Casimir bounds for Cr₈Mn₇ as a 15-site fragment of the honeycomb lattice

Sites 1, 2, 6, 8, 9, 12, 13, 14 are Cr³⁺ (s = 3/2); sites 3, 4, 5, 7, 10, 11, 15 are Mn²⁺ (s = 5/2). H = Σ J Sᵢ·Sⱼ over 17 bonds (model values, cm⁻¹):
J = 16 on 6–9, 9–12
J = 12 on 1–4, 2–5, 3–6, 5–6, 5–8, 7–8, 8–11, 10–13, 11–12, 11–14, 12–15
J = 8 on 1–2, 13–14
J = 6 on 4–7, 7–10
Bound E₀, the lowest of its 1.8×10¹⁰ energies, by splitting H into solvable pieces.

Bounds, including those in the coupled state's steps, are rounded outwards (lower ones down, upper ones up). Gaps, the slack and its shares come from the printed numbers.

If H is a sum of pieces, E₀ is at least the sum of their lowest eigenvalues. S(A) sums the spins on the sites A, so S(A)² = Σ s(s+1) + 2Σ Sᵢ·Sⱼ. Two such spins of sizes a and b, coupled to c (written a ⊗ b → c), have S(A)·S(B) = [c(c+1) − a(a+1) − b(b+1)]/2. Images are under (1 13)(2 14)(3 15)(4 10)(5 11)(6 12).

Minimizing each bond, E₀ ≥ −2×8×(3/2)×(3/2 + 1) − 11×12×(3/2)×(5/2 + 1) − 2×6×(5/2)×(5/2 + 1) − 2×16×(3/2)×(3/2 + 1) = −978. That would need S₇·S(4,8,10) = −2×8.75 − 5.25 = −22.75, below its minimum −18.75.

A star is a site with some of its neighbours. A linear program shares the couplings among stars:
  12 S₆·S(3,5,9) ≥ −12×(3/2)×(13/2 + 1) = −135; likewise S₁₂·S(9,11,15)
  12 S₈·S(5,7,11) ≥ −12×(3/2)×(15/2 + 1) = −153
  8 S₂·S(1,5) ≥ −8×(3/2)×(4 + 1) = −60; likewise S₁₄·S(11,13)
  6 S₄·S(1,7) ≥ −6×(5/2)×(4 + 1) = −75; likewise S₁₀·S(7,13)
  4 S₉·S(6,12) ≥ −4×(3/2)×(3 + 1) = −24
  6 S₁·S₄ ≥ −6×(3/2)×(5/2 + 1) = −31.5; likewise S₁₀·S₁₃
  4 S₂·S₅ ≥ −4×(3/2)×(5/2 + 1) = −21; likewise S₁₁·S₁₄
Pairs in several pieces get their full J: 2×6 = 12 on 1–4; 8 + 4 = 12 on 2–5; 12 + 4 = 16 on 6–9 (and pairs equivalent by symmetry). So E₀ ≥ −2×135 − 153 − 2×60 − 2×75 − 24 − 2×31.5 − 2×21 = −822.

Any state's mean energy bounds E₀ from above. A collinear state with 2, 4, 6, 8, 10, 12, 14 down satisfies every bond and gives −11×45 − 2×37.5 − 2×36 − 2×18 = −678. In a coupled state Sᵢ acts as gᵢS(A) (projection theorem), with g = 1 at first. Joining A to B adds the energy K times the product S(A)·S(B), where K = Σ J gᵢgⱼ over the bonds between them:
  Align S(2,4) to 4: g = 3/8 for s = 3/2 and 5/8 for s = 5/2.
  Align S(3,5,9) to 13/2: g = 3/13 for s = 3/2 and 5/13 for s = 5/2.
  Align S(7,11) to 5: g = 1/2.
  Align S(10,14) to 4: g = 3/8 for s = 3/2 and 5/8 for s = 5/2.
  S(3,5,9) with S₆, 13/2 ⊗ 3/2 → 5: product (30 − 48.75 − 3.75)/2 = −11.25, K = 2×12×(5/13) + 16×(3/13) = 168/13, energy −1890/13; g scales by (48.75 − 11.25)/30 = 5/4 and −1/4.
  S(3,5,6,9) with S(7,11), 5 ⊗ 5 → 10: product (110 − 30 − 30)/2 = 25, K = 0, energy 0; g scales by 1/2 and 1/2.
  S₁ with S(2,4), 3/2 ⊗ 4 → 5/2: product (8.75 − 3.75 − 20)/2 = −7.5, K = 8×(3/8) + 12×(5/8) = 10.5, energy −78.75; g scales by (3.75 − 7.5)/8.75 = −3/7 and 10/7.
  S(1,2,4) with S₈, 5/2 ⊗ 3/2 → 4: product (20 − 8.75 − 3.75)/2 = 3.75, K = 0, energy 0; g scales by (8.75 + 3.75)/20 = 5/8 and 3/8.
  S(10,14) with S₁₃, 4 ⊗ 3/2 → 5/2: product (8.75 − 20 − 3.75)/2 = −7.5, K = 12×(5/8) + 8×(3/8) = 10.5, energy −78.75; g scales by (20 − 7.5)/8.75 = 10/7 and −3/7.
  S(1,2,4,8) with S(3,5,6,7,9,11), 4 ⊗ 10 → 6: product (42 − 20 − 110)/2 = −44, K = 12×(25/104)×(75/224) + 6×(1/4)×(125/224) + 12×(25/104)×(3/8) + 2×12×(1/4)×(3/8) = 267/52, energy −2937/13; g scales by (20 − 44)/42 = −4/7 and 11/7.
  S(1…9,11) with S(10,13,14), 6 ⊗ 5/2 → 7/2: product (15.75 − 42 − 8.75)/2 = −17.5, K = 6×(11/28)×(25/28) + 12×(11/28)×(15/28) = 1815/392, energy −9075/112; g scales by (42 − 17.5)/15.75 = 14/9 and −5/9.
  S(1…11,13,14) with S₁₅, 7/2 ⊗ 5/2 → 6: product (42 − 15.75 − 8.75)/2 = 8.75, K = 0, energy 0; g scales by (15.75 + 8.75)/42 = 7/12 and 5/12.
  S(1…11,13,14,15) with S₁₂, 6 ⊗ 3/2 → 9/2: product (24.75 − 42 − 3.75)/2 = −10.5, K = 16×(385/1872) + 12×(77/216) + 12×(5/12) = 2941/234, energy < −131.967.
So E₀ ≤ −1890/13 − 2×78.75 − 2937/13 − 9075/112 − 131.967 < −741.80, with S = 9/2.

method | certified E₀ | relative gap to −778.83
17 bonds | ≥ −978.00 | 26%
+ 31 stars | ≥ −822.00 | 5.5%
+ mixtures of S(A)², S(B)², S(A)·S(B) on pairs, ≤ 6 connected sites, stars or bicliques (1 s) | ≥ −822.00 | 5.5%
SDP, ⟨O†O⟩ ≥ 0 for O linear in the spins (57 moments, <0.1 s) | ≥ −1041.13 | 34%
SDP, O quadratic (2886 moments, 10 s) | ≥ −781.24 | 0.31%
collinear | ≤ −678.00 | 13%
coupled | ≤ −741.80 | 4.8%
matrix-product state (80 multiplets kept, S = 9/2, 4 s) | ≤ −778.83 | 0

Uncertified ⟨Sᵢ·Sⱼ⟩, averaged over images, in the matrix-product state (coupled state in brackets): −2.35 (−2.81) on 1–2, −4.83 (−4.69) on 1–4, −4.64 (−3.61) on 2–5, −4.36 (−4.35) on 3–6, −6.86 (−6.14) on 4–7, −4.00 (−4.03) on 5–6, −4.08 (−4.05) on 5–8, −2.62 (−2.38) on 6–9, −4.09 (−4.13) on 7–8. The last split's slack, −778.83 + 822 = 43.17, divides among its pieces by how far their means in that state (from unrounded correlations) exceed their minima:
piece | mean | minimum | share with images
6 S₄·S(1,7) | −70.2 | −75 | 22%
8 S₂·S(1,5) | −55.95 | −60 | 19%
12 S₆·S(3,5,9) | −131.74 | −135 | 15%
12 S₈·S(5,7,11) | −147.0 | −153 | 14%
6 S₁·S₄ | −29.0 | −31.5 | 12%
4 S₂·S₅ | −18.6 | −21 | 11%
4 S₉·S(6,12) | −21.0 | −24 | 7%